Two unequal rooms joined by two doors

The hard box 0 < x < 22, 0 < y < 11 has a thin hard wall at x = 14, open for 1 < y < 2 and 3 < y < 8. Bound the lowest levels of the continuum −∇².

Bounds, including those on the lowest level's shift, are rounded outwards (lower ones down, upper ones up). Gaps, percentages and the shift come from the printed numbers.

Without the wall, the first levels are 5π²/484 = 0.1020 and 2π²/121 = 0.1631. With the doors shut, the first is 317π²/23716 = 0.1319221. At energy E, the mode sin qy with q = mπ/11 has κ = √(q² − E), and with unit value at the wall and zero at both ends, its slope drops there by D = κ(coth 14κ + coth 8κ).

Weinstein's method lowers the levels by relaxing ψ = 0 on the wall to the single condition ∫gψ dy = 0. Take g = 3 on (0.75, 1), 4 on (2, 2.25), 3 on (2.25, 2.75), 10 on (2.75, 3), 12 on (8, 8.25) and 2 on (8.25, 11), so that G = ∫g sin qy dy = [3 cos(3q/4) − 3 cos(q) + 4 cos(2q) − cos(9q/4) + 7 cos(11q/4) − 10 cos(3q) + 12 cos(8q) − 10 cos(33q/4) − 2 cos(11q)]/q. At E = 0.122:

m | κ | D | G | G²/D ≤
1 | 0.20108i | −0.6015 | 7.813 | −101.4
2 | 0.45196 | 0.9046 | −1.225 | 1.7
3 | 0.7824 | 1.565 | 10.159 | 66.0
4 | 1.0877 | 2.175 | −1.732 | 1.4
5 | 1.3846 | 2.769 | −1.899 | 1.4
6 | 1.6776 | 3.355 | −1.739 | 1.0
7 | 1.9684 | 3.937 | −4.019 | 4.2
8 | 2.258 | 4.516 | −1.210 | 0.4
9 | 2.5466 | 5.093 | 5.116 | 5.2
10 | 2.8346 | 5.669 | 0.113 | 0.1

The later terms add at most 16.4, for a total of at most −3.6. A negative total means that the constraint removes the one level below E, so λ₁ ≥ 0.122. From above, let ψ solve −∇²ψ = Eψ in each room. Across the doors it is piecewise linear, with 0 at the ends and 1 at 1.5, 3 at 3.5, 6 at 5.5 and 3 at 7.5. Its transform is F = [−2 sin(q) + 4 sin(3q/2) − 2 sin(2q) − 6 sin(3q) + 9/2 sin(7q/2) + 3 sin(11q/2) + 9/2 sin(15q/2) − 6 sin(8q)]/q². At E = 0.124:

m | κ | D | F | F²D ≤
1 | 0.205993i | −0.7975 | 18.625 | −276.6
2 | 0.44974 | 0.9002 | 0.375 | 0.2
3 | 0.7811 | 1.562 | −10.707 | 179.1
4 | 1.087 | 2.174 | 0.482 | 0.6
5 | 1.384 | 2.768 | 2.992 | 24.8
6 | 1.677 | 3.354 | 0.254 | 0.3
7 | 1.968 | 3.936 | 1.635 | 10.6
8 | 2.2575 | 4.515 | −0.126 | 0.1
9 | 2.546 | 5.092 | −1.063 | 5.8
10 | 2.834 | 5.668 | −0.383 | 0.9

The later terms add at most 45.2, for a total of at most −9. This has the sign of ∫|∇ψ|² − Eψ², so λ₁ ≤ 0.124. With several functions of each kind the sums become matrices, whose negative eigenvalues count the levels. The first row below starts afresh, with a constant g on each piece of wall and a single hat function in each door, and later rows subdivide these, most finely near the wall's tips.

functions g, ψ | λ₁ | λ₂ | λ₃ | λ₄ | λ₁'s gap/shift | time
3, 2 | 0.1206 to 0.1258 | 0.186 to 0.204 | 0.2680 to 0.2708 | 0.3739 to 0.3766 | 58% | 0.1 s
11, 8 | 0.12273 to 0.12348 | 0.1927 to 0.1952 | 0.2689 to 0.2693 | 0.3747 to 0.3752 | 8.4% | 0.2 s
22, 18 | 0.12295 to 0.12312 | 0.1934 to 0.1940 | 0.2690 to 0.2691 | 0.3747 to 0.3749 | 1.9% | 0.3 s
47, 40 | 0.123014 to 0.123032 | 0.1936 to 0.1937 | 0.2690 to 0.2691 | 0.3748 to 0.3749 | 0.20% | 0.6 s

The shift of λ₁ from the shut room is 0.008890 to 0.008909, and the table divides by the first. That is 30% of what removing the wall would give, with 55% of it open.